Casimir bounds for a Heisenberg magnet on a tree of twelve sites

Site i has spin sᵢ and spin vector Sᵢ (ħ = 1). Enclose the lowest eigenvalue E₀ of
  (a) H = 2S₁·S₂ + 3S₂·S₃ + 2S₃·S₄ + S₄·S₅ + S₄·S₆ + S₅·S₇ + 3S₆·S₈ + S₆·S₉ + 3S₉·S₁₀ + 2S₉·S₁₁ + 2S₁₁·S₁₂, with spin 1 on sites 1, 2, 5, 7 and 12; 3/2 on sites 3, 4, 6, 8 and 9; 2 on sites 10 and 11
  (b) H = S₁·S₂ + S₂·S₃ + S₃·S₄ + S₄·S₅ + S₄·S₆ + S₅·S₇ + S₆·S₈ + S₆·S₉ + S₉·S₁₀ + S₉·S₁₁ + S₁₁·S₁₂, with all spins 1/2
  (c) H = S₁·S₂ + 2S₂·S₃ + 2S₃·S₄ + 2S₄·S₅ + S₄·S₆ + 2S₅·S₇ + S₆·S₈ + 2S₆·S₉ + S₉·S₁₀ + 2S₉·S₁₁ + 2S₁₁·S₁₂, with spin 3/2 on sites 1, 3, 7, 8 and 10; 2 on sites 2, 4 and 5; 1 on sites 6, 9, 11 and 12
  (d) H = 2S₁·S₂ + S₂·S₃ + 4S₃·S₄ + 2S₄·S₅ + S₄·S₆ + 2S₅·S₇ + S₆·S₈ + S₆·S₉ + S₉·S₁₀ + S₉·S₁₁ + 2S₁₁·S₁₂, with all spins 1/2

Bounds are rounded outwards (lower ones down, upper ones up). Percentages come from the rounded numbers as printed.

(a) Giving each term its own lowest eigenvalue, E₀ ≥ −283/4. Larger blocks can do better, and the addition of angular momenta solves some of them.

If the spins of two groups of sites add up to p ≥ q, the scalar product of their spin vectors is at least −q(p + 1). Allowing stars (a site with some of its neighbours), write H as the sum of the left sides in
  S₅·S₇ ≥ −1·2 = −2
  3S₆·S₈ ≥ −3·(3/2)·(5/2) = −45/4
  S₉·S₁₀ ≥ −(3/2)·3 = −9/2
  2S₁₁·S₁₂ ≥ −2·1·3 = −6
  2S₂·(S₁ + S₃) ≥ −2·1·(7/2) = −7
  S₃·(S₂ + S₄) ≥ −(3/2)·(7/2) = −21/4
  S₄·(S₃ + S₅ + S₆) ≥ −(3/2)·5 = −15/2
  S₉·(S₁₀ + S₁₁) ≥ −15/2
  S₉·(S₆ + S₁₀ + S₁₁) ≥ −(3/2)·(13/2) = −39/4
The shared terms add up: 1 + 1 + 1 = 3 for S₉·S₁₀; 2 + 1 = 3 for S₂·S₃; 1 + 1 = 2 for S₃·S₄, S₉·S₁₁. So E₀ ≥ −243/4 = −60.75.

For an upper bound, take the state with
  S₁₀ + S₁₁ (spin 4) and S₉ + S₁₂ (spin 5/2) coupled to spin 3/2 up, with scalar product −25/2 and ⟨S₉ᶻ⟩ = −9/10, ⟨S₁₀ᶻ⟩ = ⟨S₁₁ᶻ⟩ = 3/2, ⟨S₁₂ᶻ⟩ = −3/5
  S₂ + S₄ (spin 5/2) and S₁ + S₃ (spin 5/2) coupled to spin 0, with scalar product −35/4
  the singlets S₅·S₇ = −2, S₆·S₈ = −15/4
In a group of sites at its largest spin p, Sᵢ acts as sᵢ/p times the group's spin, and an inner bond gives sᵢsⱼ. The moments follow from a rule: if spins p and q are coupled to total spin S with Sᶻ = S, the first has the mean z component [S(S+1) + p(p+1) − q(q+1)]/(2S + 2). A bond between separate factors of the state gives ⟨Sᵢᶻ⟩⟨Sⱼᶻ⟩. This gives ⟨H⟩ = 2·(−7/5) + 3·(−21/10) + 2·(−63/20) − 2 + 3·(−15/4) + 3·(−15/4) + 2·(−15/4) + 2·(−5/2) = −262/5 = −52.4.

Hence −60.75 ≤ E₀ ≤ −52.4, a gap of 16% of the trial energy's depth below the spectrum's mean (at 0).

(b) Term by term, E₀ ≥ −33/4.

Allowing stars, write H as the sum of the left sides in
  S₅·S₇ ≥ −(1/2)·(3/2) = −3/4
  S₆·S₈ ≥ −3/4
  S₁₁·S₁₂ ≥ −3/4
  S₂·(S₁ + S₃) ≥ −(1/2)·2 = −1
  S₄·(S₃ + S₅ + S₆) ≥ −(1/2)·(5/2) = −5/4
  S₉·(S₆ + S₁₀ + S₁₁) ≥ −5/4
So E₀ ≥ −23/4 = −5.75.

For an upper bound, take the state with
  the singlets S₁·S₂ = S₁₁·S₁₂ = S₃·S₄ = S₅·S₇ = S₆·S₈ = S₉·S₁₀ = −3/4
This gives ⟨H⟩ = −3/4 − 3/4 − 3/4 − 3/4 − 3/4 − 3/4 = −9/2 = −4.5.

Hence −5.75 ≤ E₀ ≤ −4.5, a gap of 28% of the trial energy's depth below the spectrum's mean (at 0). Numerically (uncertified) E₀ ≈ −5.0795, so the lower bound has 54% of the slack.

(c) Term by term, E₀ ≥ −127/2.

Allowing stars, write H as the sum of the left sides in
  S₁·S₂ ≥ −(3/2)·3 = −9/2
  S₁₁·S₁₂ ≥ −2
  2S₃·(S₂ + S₄) ≥ −2·(3/2)·5 = −15
  2S₅·(S₄ + S₇) ≥ −2·2·(9/2) = −18
  S₆·(S₄ + S₈ + S₉) ≥ −1·(11/2) = −11/2
  S₉·(S₆ + S₁₀ + S₁₁) ≥ −1·(9/2) = −9/2
  S₁₁·(S₉ + S₁₂) ≥ −1·3 = −3
Here 1 + 1 = 2 for S₁₁·S₁₂, S₆·S₉, S₉·S₁₁. So E₀ ≥ −105/2 = −52.5.

For an upper bound, take the state with
  S₁ + S₃ (spin 3) and S₂ coupled to spin 1 up, with scalar product −8 and ⟨S₁ᶻ⟩ = ⟨S₃ᶻ⟩ = 1, ⟨S₂ᶻ⟩ = −1
  S₄ + S₇ (spin 7/2) and S₅ coupled to spin 3/2 down, with scalar product −9 and ⟨S₄ᶻ⟩ = −54/35, ⟨S₅ᶻ⟩ = 6/5, ⟨S₇ᶻ⟩ = −81/70
  S₆ + S₁₀ + S₁₁ (spin 7/2) and S₉ + S₁₂ (spin 2) coupled to spin 3/2 up, with scalar product −9 and ⟨S₆ᶻ⟩ = ⟨S₁₁ᶻ⟩ = 27/35, ⟨S₉ᶻ⟩ = ⟨S₁₂ᶻ⟩ = −3/5, ⟨S₁₀ᶻ⟩ = 81/70
  S₈ᶻ = −3/2
This gives ⟨H⟩ = −4 + 2·(−4) + 2·(−54/35) + 2·(−36/7) + (−54/35)·(27/35) + 2·(−27/7) + (27/35)·(−3/2) + 2·(−9/7) − 27/14 + 2·(−9/7) + 2·(−9/7) ≤ −45.0759.

Hence −52.5 ≤ E₀ ≤ −45.0759, a gap of 16% of the trial energy's depth below the spectrum's mean (at 0).

(d) Term by term, E₀ ≥ −27/2.

Allowing stars, write H as the sum of the left sides in
  S₁·S₂ ≥ −(1/2)·(3/2) = −3/4
  2S₃·S₄ ≥ −2·(1/2)·(3/2) = −3/2
  2S₅·S₇ ≥ −3/2
  S₆·S₈ ≥ −3/4
  2S₁₁·S₁₂ ≥ −3/2
  S₂·(S₁ + S₃) ≥ −1
  S₄·(S₃ + S₅) ≥ −1
  S₄·(S₃ + S₅ + S₆) ≥ −(1/2)·(5/2) = −5/4
  S₉·(S₆ + S₁₀ + S₁₁) ≥ −5/4
Here 1 + 1 = 2 for S₁·S₂, S₄·S₅; 2 + 1 + 1 = 4 for S₃·S₄. So E₀ ≥ −21/2 = −10.5.

For an upper bound, take the state with
  the singlets S₁·S₂ = S₁₁·S₁₂ = S₃·S₄ = S₅·S₇ = S₆·S₈ = S₉·S₁₀ = −3/4
This gives ⟨H⟩ = 2·(−3/4) + 4·(−3/4) + 2·(−3/4) − 3/4 − 3/4 + 2·(−3/4) = −9.

Hence −10.5 ≤ E₀ ≤ −9, a gap of 17% of the trial energy's depth below the spectrum's mean (at 0). Numerically E₀ ≈ −9.4074, so the lower bound has 73% of the slack.